Exactly solvable pieces for the mixed-spin (1, 3/2) Heisenberg model on a modulated square lattice, J = (3/4, 2/3, 1/4, 1)

Spins 1 (A sites) and 3/2 (B sites) sit on an infinite square lattice with a periodic pattern of couplings. Its 2D cell has three sites (A1, A2, B), and A1(1,0) is A1 shifted by (1,0) cells. Each cell's six bonds form four symmetry classes:
class 1, J₁ = 3/4: A1–B, A2–B (making three-site paths)
class 2, J₂ = 2/3: A1–A1(1,0), A2–A2(1,0) (making chains)
class 3, J₃ = 1/4: B–B(1,0) (making chains)
class 4, J₄ = 1: A1–A2(0,−1) (making dimers)
H = Σ J Sᵢ·Sⱼ counts each bond once, with ħ = 1. Bound the ground-state energy per site, e.

Decimal bounds are rounded outwards (lower ones down, upper ones up). Gaps and percentages come from the printed numbers.

Let cₖ be the mean of ⟨S·S⟩ over class k. The classes have 2/3, 2/3, 1/3 and 1/3 bonds per site, so e = (1/2)c₁ + (4/9)c₂ + (1/12)c₃ + (1/3)c₄. An operator inequality on a small piece, averaged over its symmetry copies, constrains c₁, c₂, c₃ and c₄ in any state. Minimizing e under such constraints gives a lower bound. A piece's sites are numbered as listed, and a sum of spins shares its letter with its quantum number.

Single bonds allow −5/2 ≤ c₁ ≤ 3/2 for spins 1 and 3/2, −2 ≤ c₂, c₄ ≤ 1 for spins 1 and 1 and −15/4 ≤ c₃ ≤ 9/4 for spins 3/2 and 3/2, so e ≥ −449/144, with the optimum c = (−5/2, −2, −15/4, −2).

Stars.
(a) On the three-arm star {A1, A1(1,0), A2(0,−1), B}, K = S₂+S₃+S₄ and T = S₁+K give S₁·K = (1/2)T(T+1) − (1/2)K(K+1) − 1, with minimum −9/2 at (K, T) = (7/2, 5/2) (next −7/2 at (5/2, 3/2), then −5/2 at (3/2, 1/2)). Its bonds 1–4 (class 1), 1–2 (class 2) and 1–3 (class 4) give c₁ + c₂ + c₄ ≥ −9/2, which the last optimum's −13/2 violates.
(b) On the three-arm star {B, A1, A2, B(1,0)}, K = S₂+S₃+S₄ and T = S₁+K give S₁·K = (1/2)T(T+1) − (1/2)K(K+1) − 15/8, with minimum −27/4 at (K, T) = (7/2, 2) (next −21/4 at (5/2, 1), then −15/4 at (3/2, 0) and (7/2, 3)). Its bonds 1–2, 1–3 (class 1) and 1–4 (class 3) give 2c₁ + c₃ ≥ −27/4, which the last optimum's −35/4 violates.
(c) On the four-arm star {A1, A1(1,0), A1(−1,0), A2(0,−1), B}, K = S₂+S₃+S₄+S₅ and T = S₁+K give S₁·K = (1/2)T(T+1) − (1/2)K(K+1) − 1, with minimum −11/2 at (K, T) = (9/2, 7/2) (next −9/2 at (7/2, 5/2), then −7/2 at (5/2, 3/2)). Its bonds 1–5 (class 1), 1–2, 1–3 (class 2) and 1–4 (class 4) give c₁ + 2c₂ + c₄ ≥ −11/2, which the last optimum's −17/2 violates.
By (a), (b) and (c), e = (2/9)(c₁ + c₂ + c₄) + (1/12)(2c₁ + c₃) + (1/9)(c₁ + 2c₂ + c₄) ≥ −1 − 9/16 − 11/18 = −313/144, now at c = (−9/4, −1, −9/4, −5/4).

Complete multipartite pieces.
(d) On the square {A1, B(1,0), A1(1,0), B} (opposite corners first), K = S₁+S₂, L = S₃+S₄ and T = K+L give K·L = (1/2)T(T+1) − (1/2)L(L+1) − (1/2)K(K+1), with minimum −35/4 at (K, L, T) = (5/2, 5/2, 0) (next −31/4 at (5/2, 5/2, 1)). Its bonds 1–4, 2–3 (class 1), 1–3 (class 2) and 2–4 (class 3) give 2c₁ + c₂ + c₃ ≥ −35/4, which the last optimum's −31/4 satisfies.
They gain nothing, as c = (−9/4, −1, −9/4, −5/4) still satisfies both inequalities kept for these pieces. The other is 2c₂ + 2c₄ ≥ −6, from equal weights on the square {A1, A2(1,−1), A1(1,0), A2(0,−1)} (opposite corners first).

Trial states give upper bounds.
Put B down and A1 and A2 up, reversing with each step along the first or second axis. Then 2 of 2, 2 of 2, 1 of 1 and 1 of 1 bonds are antiparallel, so c = (−3/2, −1, −9/4, −1) and e ≤ −247/144 < −1.7152.
On each antiparallel bond of class 1, 2 or 4, with i up and j down, now apply exp(−2iθ SˣᵢSʸⱼ), and write s = sin θ, u = cos θ. These gates commute, and a partner of spin S shortens a site's mean spin by u^(2S). Summing 2S over a site's partners gives m = 9 (A1, A2) and 4 (B). With g = uᵐ⁻¹, a gated bond's ⟨S·S⟩ is multiplied by gᵢgⱼ + s(gᵢ + gⱼ), and any other's by u^(2S) for each partner that its ends don't share:
  c₁ = −(3/2)u¹¹ − (3/2)su³ − (3/2)su⁸
  c₂ = −u¹⁶ − 2su⁸
  c₃ = −(9/4)u⁸
  c₄ = −u¹⁶ − 2su⁸
At s = 0.13, c ≈ (−1.7380, −1.1154, −2.1017, −1.1154) and e ≤ −1.9116.

Each row keeps the pieces above it, except in the last column. Gaps run from the exact fractions above to the −1.9116 of the gated state, relative to its magnitude.
pieces added | inequalities kept for these pieces (the strongest for each left side) | e ≥ | gap | e ≥ from these and single bonds
single bonds | 8 | −3.1181 | 63% | −3.1181
stars | 13 | −2.1737 | 14% | −2.1737
complete multipartite pieces | 2 | −2.1737 | 14% | −2.6181
The last column also rests on:
  for complete multipartite pieces, e = (1/3)c₁ + (1/36)c₂ + (1/12)(2c₁ + c₂ + c₃) + (1/6)(2c₂ + 2c₄) ≥ −5/6 − 1/18 − 35/48 − 1 = −377/144
Of the inequalities kept in all rows together, ten aren't printed above, as no bound in the table needs them.

So −2.1737 ≤ e ≤ −1.9116. The gated state leaves slack 0.5312 in (a), 1.1723 in (b) and 0.4158 in (c). Multiplied by 2/9, 1/12 and 1/9, that is 45%, 37% and 18% of the gap of 0.2621. With e ≤ −1.9116, single bonds and the lettered inequalities force c₁ ≤ −0.556; c₂ ≤ 0.340; c₃ ≤ 1.395.

Varying J₃ alone also uses:
  2c₁ ≥ −9/2, from equal weights on the two-arm star {B, A1, A2}
  2c₃ ≥ −6, from equal weights on the two-arm star {B, B(1,0), B(−1,0)}
  2c₁ + 2c₃ ≥ −9, from equal weights on the four-arm star {B, A1, A2, B(1,0), B(−1,0)}
The bound is then a broken line:
J₃ | optimal c | e ≥
0 to 1/2 | (−9/4, −1, −9/4, −5/4) | −143/72 − (3/4)J₃
1/2 to 2 | (−3/2, −1, −3, −2) | −67/36 − J₃